Anisotropic two-mode Rabi model: bounds on ⟨a†a⟩

A doublet (σz = ±1, σ₊ = σ₋† = |↑⟩⟨↓|) couples to untruncated oscillators a and b. In units of a's quantum,
H = a†a + 0.75b†b + 2.5σz + 0.2(abσ₊ + a†b†σ₋) + 0.25(a†b†σ₊ + abσ₋).
Enclose ⟨a†a⟩ in the lowest of the states that H connects to |0,0,↑⟩ (no quanta in a, none in b).

Bounds are rounded outwards (lower ones down, upper ones up), and pivots are rounded down. Widths come from the printed numbers.

abσ₋ annihilates |0,0,↑⟩, and a†b†σ₋ and a†b†σ₊ alternately generate |0,0,↑⟩, |1,1,↓⟩, |2,2,↑⟩, |3,3,↓⟩, |4,4,↑⟩, …. In this chain d(n) = ⟨n|H|n⟩ and β(n) = ⟨n−1|H|n⟩², counting sites from 0.
|2j,2j,↑⟩: d(2j) = 2j + 0.75(2j) + 2.5 = 3.5j + 2.5, β(2j) = 0.0625(2j)².
|2j+1,2j+1,↓⟩: d(2j+1) = (2j+1) + 0.75(2j+1) − 2.5 = 3.5j − 0.75, β(2j+1) = 0.04(2j+1)².
Thus d = 2.5, −0.75, 6, 2.75, 9.5, 6.25, 13, 9.75, … and β = 0, 0.04, 0.25, 0.36, 1, 1, 2.25, 1.96, ….

The lowest state is a trial state for H + εa†a, whose lowest level therefore obeys E(ε) ≤ E(0) + ε⟨a†a⟩. So E(0) is needed from above, and E(±ε) from below. The state ψ = (12, −200, 15, −3) has Σψ² = 40378 and Σdψ² = 360 − 30000 + 1350 + 24.75 = −28265.25, and the links subtract 2(2400√0.04 + 3000√0.25 + 45√0.36) ≥ 4014, so ⟨H⟩ ≤ (−28265.25 − 4014)/40378 ≤ −0.7994. Its own value of a†a, (40000 + 450 + 27)/40378 ≈ 1.00, is no bound.

For ε = 0.05, d(2j) = 3.6j + 2.5 and d(2j+1) = 3.6j − 0.7. For any weight q > 0, a link can lower the energy by at most qψ(n)² + (β/q)ψ(n−1)², by a completed square. So H ≥ diag R, with R(n) = d(n) − q(n) − β(n+1)/q(n+1) and q(0) = 0. The weights q(2j) = 2j and q(2j+1) = 2j+1 give
R(2j) = 3.6j + 2.5 − 2j − 0.04(2j+1) = 1.52j + 2.46,
R(2j+1) = 3.6j − 0.7 − (2j+1) − 0.0625(2j+2) = 1.475j − 1.825.
Beyond site 3, R(n) ≥ R(5) = 1.125 ≥ x = −0.7495, so there the pivots of H − x, eliminated inwards by p(n) = d(n) − x − β(n+1)/p(n+1), are at least q(n). From q(4) = 4, rounding down:
p(3): 3.6495 − 1/4 → 3.3995
p(2): 6.8495 − 0.36/3.3995 → 6.7436
p(1): 0.0495 − 0.25/6.7436 → 0.0124
p(0): 3.2495 − 0.04/0.0124 → 0.0236
All are positive, so E(0.05) ≥ −0.7495.

For ε = −0.05, d(2j) = 3.4j + 2.5 and d(2j+1) = 3.4j − 0.8. The same q gives R(2j) = 1.32j + 2.46 and R(2j+1) = 1.275j − 1.925. Beyond site 3, R(n) ≥ R(5) = 0.625 ≥ x = −0.8497, and from q(4) = 4:
p(3): 3.4497 − 1/4 → 3.1997
p(2): 6.7497 − 0.36/3.1997 → 6.6371
p(1): 0.0497 − 0.25/6.6371 → 0.012
p(0): 3.3497 − 0.04/0.012 → 0.0163
So E(−0.05) ≥ −0.8497.

Hence ⟨a†a⟩ ≥ (−0.7495 + 0.7994)/0.05 = 0.998 and ⟨a†a⟩ ≤ (−0.7994 + 0.8497)/0.05 = 1.006. With more digits in the energies, and ⟨a†a⟩ ≈ 1.00 as the scale:
last site kept | ε | lower | upper | width/⟨a†a⟩
1 | ±0.1 | −0.25 | 2.25 | 2.5
1 | ±0.01 | −11.5 | 13.5 | 25
1 | ±0.001 | −124 | 126 | 250
3 | ±0.1 | 1.0016 | 1.0030 | 0.0014
3 | ±0.01 | 0.9979 | 1.0066 | 0.0087
3 | ±0.001 | 0.959 | 1.045 | 0.086
6 | ±0.1 | 1.00200 | 1.00245 | 4.5e-4
6 | ±0.01 | 1.002201 | 1.002247 | 4.6e-5
6 | ±0.001 | 1.0022218 | 1.0022267 | 4.9e-6

The curvature −E″(0) ≈ 0.0045 adds about 0.0045|ε| to the width at small ε, while errors in the energies are divided by |ε|. From the row with last site 6 and ε = ±0.001, 1.0022218 ≤ ⟨a†a⟩ ≤ 1.0022267.